The order of levels in a Coulomb potential with a 1/r⁶ core in two dimensions

(a) A particle in two dimensions has H = −∇² + V with V = 1/(2r⁶) − 8/r (ħ²/2m = 1). Let E(n, ℓ) be the level with n radial nodes and angular momentum ℓ ≥ 0. Place E(1, 0) among the nodeless levels E(0, ℓ).
(b) As in (a), with V = 1/r⁶ − 8/r.

Bounds are rounded outwards (lower ones down, upper ones up). Percentages come from the rounded numbers as printed.

(a) Sector ℓ = 0. Here ∇²ψ = ψ″ + ψ′/r, with weight r. The Kratzer potential V₀ = 16/(9r²) − 55/(6r) has levels eₙ = −3025/(4(6n + 11)²). Since
  r⁶(V − V₀ + 1/4) = r⁶/4 + 7r⁵/6 − 16r⁴/9 + 1/2 = (r − 1)²(r⁴/4 + 5r³/3 + 47r²/36 + 17r/18 + 1/2) + r²/12 + r/18 ≥ 0
min–max gives E(1, 0) ≥ −3025/1156 − 1/4 = −1657/578.

Take φ = r⁴ e^(−2r) and the orthogonal χ = (r − 5/2)φ. Matrix elements are taken as (g, Hh) = ∫(g′h′ + Vgh). Averaging over the normalized φ², ⟨rⁿ⁺¹⟩/⟨rⁿ⟩ = (n + 10)/4, so ⟨1/r⁶⟩ = 64/945, ⟨1/r⁵⟩ = 64/945, ⟨1/r⁴⟩ = 16/189, ⟨1/r²⟩ = 2/9, ⟨1/r⟩ = 4/9, ⟨r⟩ = 5/2 and ⟨r²⟩ = 55/8. Then
  (φ, Hφ) = ⟨4 − 24/r + 16/r² + 1/(2r⁶)⟩ = 4 − 32/3 + 32/9 + 32/945 = −2908/945
  (φ, Hχ) = ⟨4r − 36 + 80/r − 40/r² + 1/(2r⁵) − 5/(4r⁶)⟩ = 10 − 36 + 320/9 − 80/9 + 32/945 − 16/189 = 194/315
  (χ, Hχ) = ⟨4r² − 48r + 180 − 250/r + 100/r² + 1/(2r⁴) − 5/(2r⁵) + 25/(8r⁶)⟩ = 55/2 − 120 + 180 − 1000/9 + 200/9 + 8/189 − 32/189 + 40/189 = −493/378
  ‖χ‖² = ⟨r² − 5r + 25/4⟩ = 55/8 − 25/2 + 25/4 = 5/8
The Ritz values solve (E + 2908/945)(E + 1972/945) = 301088/496125, so E(0, 0) ≤ −488/189 − √((52/105)² + 301088/496125) < −3.50 and E(1, 0) ≤ −488/189 + √((52/105)² + 301088/496125) < −1.65.

Sector ℓ = 1, where ψ = rf(r) times a harmonic and the weight is r³. Take f = φ = r³ e^(−3r), so that f′/φ = 3/r − 3. Averaging over the normalized φ², ⟨rⁿ⁺¹⟩/⟨rⁿ⟩ = (n + 10)/6, so ⟨1/r⁶⟩ = 27/35, ⟨1/r²⟩ = 1/2 and ⟨1/r⟩ = 2/3. Then
  kinetic = ⟨9 − 18/r + 9/r²⟩ = 9 − 12 + 9/2 = 3/2
  potential = ⟨−8/r + 1/(2r⁶)⟩ = −16/3 + 27/70 = −1039/210
and E(0, 1) ≤ 3/2 − 1039/210 = −362/105 < −3.44.

Sector ℓ = 3, where ψ = r³f(r) times a harmonic and the weight is r⁷. Here H ≥ inf U with U = V + div W − W² and div W = W′ + 7W/r. For W = 9/8,
  div W = 63/(8r) and W² = 81/64
  U = −81/64 − 1/(8r) + 1/(2r⁶)
  r⁶(U + 4/3) = 13r⁶/192 − r⁵/8 + 1/2 = r(r − 3/2)²(13r³/192 + 5r²/64 + 21r/256 + 9/128) + (27/1024)(r − 3)² + 269/1024 ≥ 0
so E(0, 3) ≥ −4/3 > −1.34.

So E(0, 1) < E(1, 0) < E(0, 3), with −2.87 ≤ E(1, 0) ≤ −1.65, a width of 52% of its numerical height above E(0, 0). These bounds don't place E(0, 2). Numerically (uncertified), E(1, 0) ≈ −1.809, E(0, 0) ≈ −4.161, E(0, 1) ≈ −3.571, E(0, 2) ≈ −2.298 and E(0, 3) ≈ −1.297.

(b) Sector ℓ = 0. Here ∇²ψ = ψ″ + ψ′/r, with weight r. Let ξ = P exp(−∫W dr) have one node. States that vanish at ξ's node form a subspace of codimension one, on which Barta's argument works on each side, so E(1, 0) ≥ inf U with U = Hξ/ξ = V + div W − W² + (2WP′ − ∇²P)/P and div W = W′ + W/r. W is chosen to cancel the pole, and primes mean d/dr. Take P = r − 9/5 and W = 1 − 117/(50r²). Then
  2WP′ − ∇²P = 2 − 1/r − 117/(25r²) = (2/r + 13/(5r²))(r − 9/5)
  V + div W − W² = −1 − 7/r + 117/(25r²) + 117/(50r³) − 13689/(2500r⁴) + 1/r⁶
  U = −1 − 5/r + 182/(25r²) + 117/(50r³) − 13689/(2500r⁴) + 1/r⁶
  r⁶(U + 37/20) = 17r⁶/20 − 5r⁵ + 182r⁴/25 + 117r³/50 − 13689r²/2500 + 1 = (r − 2/3)²[r(r − 14/5)²(17r/20 + 67/75) + (32/375)(r − 5)² + 7999r/33750 + 7/60] + 1483r²/101250 + 979r/6075 ≥ 0
so E(1, 0) ≥ −37/20 = −1.85.

Take φ = r⁴ e^(−2r) and the orthogonal χ = (r − 5/2)φ. Averaging over the normalized φ², ⟨rⁿ⁺¹⟩/⟨rⁿ⟩ = (n + 10)/4, so ⟨1/r⁶⟩ = 64/945, ⟨1/r⁵⟩ = 64/945, ⟨1/r⁴⟩ = 16/189, ⟨1/r²⟩ = 2/9, ⟨1/r⟩ = 4/9, ⟨r⟩ = 5/2 and ⟨r²⟩ = 55/8. Then
  (φ, Hφ) = ⟨4 − 24/r + 16/r² + 1/r⁶⟩ = 4 − 32/3 + 32/9 + 64/945 = −2876/945
  (φ, Hχ) = ⟨4r − 36 + 80/r − 40/r² + 1/r⁵ − 5/(2r⁶)⟩ = 10 − 36 + 320/9 − 80/9 + 64/945 − 32/189 = 178/315
  (χ, Hχ) = ⟨4r² − 48r + 180 − 250/r + 100/r² + 1/r⁴ − 5/r⁵ + 25/(4r⁶)⟩ = 55/2 − 120 + 180 − 1000/9 + 200/9 + 16/189 − 64/189 + 80/189 = −461/378
  ‖χ‖² = ⟨r² − 5r + 25/4⟩ = 55/8 − 25/2 + 25/4 = 5/8
The Ritz values solve (E + 2876/945)(E + 1844/945) = 253472/496125, so E(0, 0) ≤ −472/189 − √((172/315)² + 253472/496125) < −3.396 and E(1, 0) ≤ −472/189 + √((172/315)² + 253472/496125) < −1.597.

Sector ℓ = 2, where ψ = r²f(r) times a harmonic and the weight is r⁵. Take f = φ = r² e^(−2r), so that f′/φ = 2/r − 2. Averaging over the normalized φ², ⟨rⁿ⁺¹⟩/⟨rⁿ⟩ = (n + 10)/4, so ⟨1/r⁶⟩ = 64/945, ⟨1/r²⟩ = 2/9 and ⟨1/r⟩ = 4/9. Then
  kinetic = ⟨4 − 8/r + 4/r²⟩ = 4 − 32/9 + 8/9 = 4/3
  potential = ⟨−8/r + 1/r⁶⟩ = −32/9 + 64/945 = −3296/945
and E(0, 2) ≤ 4/3 − 3296/945 = −2036/945 < −2.154.

Sector ℓ = 3, where ψ = r³f(r) times a harmonic and the weight is r⁷. Here H ≥ inf U with U = V + div W − W² and div W = W′ + 7W/r. For W = 9/8,
  div W = 63/(8r) and W² = 81/64
  U = −81/64 − 1/(8r) + 1/r⁶
  r⁶(U + 85/64) = r⁶/16 − r⁵/8 + 1 = r(r − 2)²(r³/16 + r²/8 + r/4 + 1/2) + (r − 1)² ≥ 0
so E(0, 3) ≥ −85/64 > −1.329.

So E(0, 2) < E(1, 0) < E(0, 3), with −1.850 ≤ E(1, 0) ≤ −1.597, a width of 12% of its numerical height above E(0, 0). Numerically (uncertified), E(1, 0) ≈ −1.6929, E(0, 0) ≈ −3.7714, E(0, 2) ≈ −2.2179 and E(0, 3) ≈ −1.2912.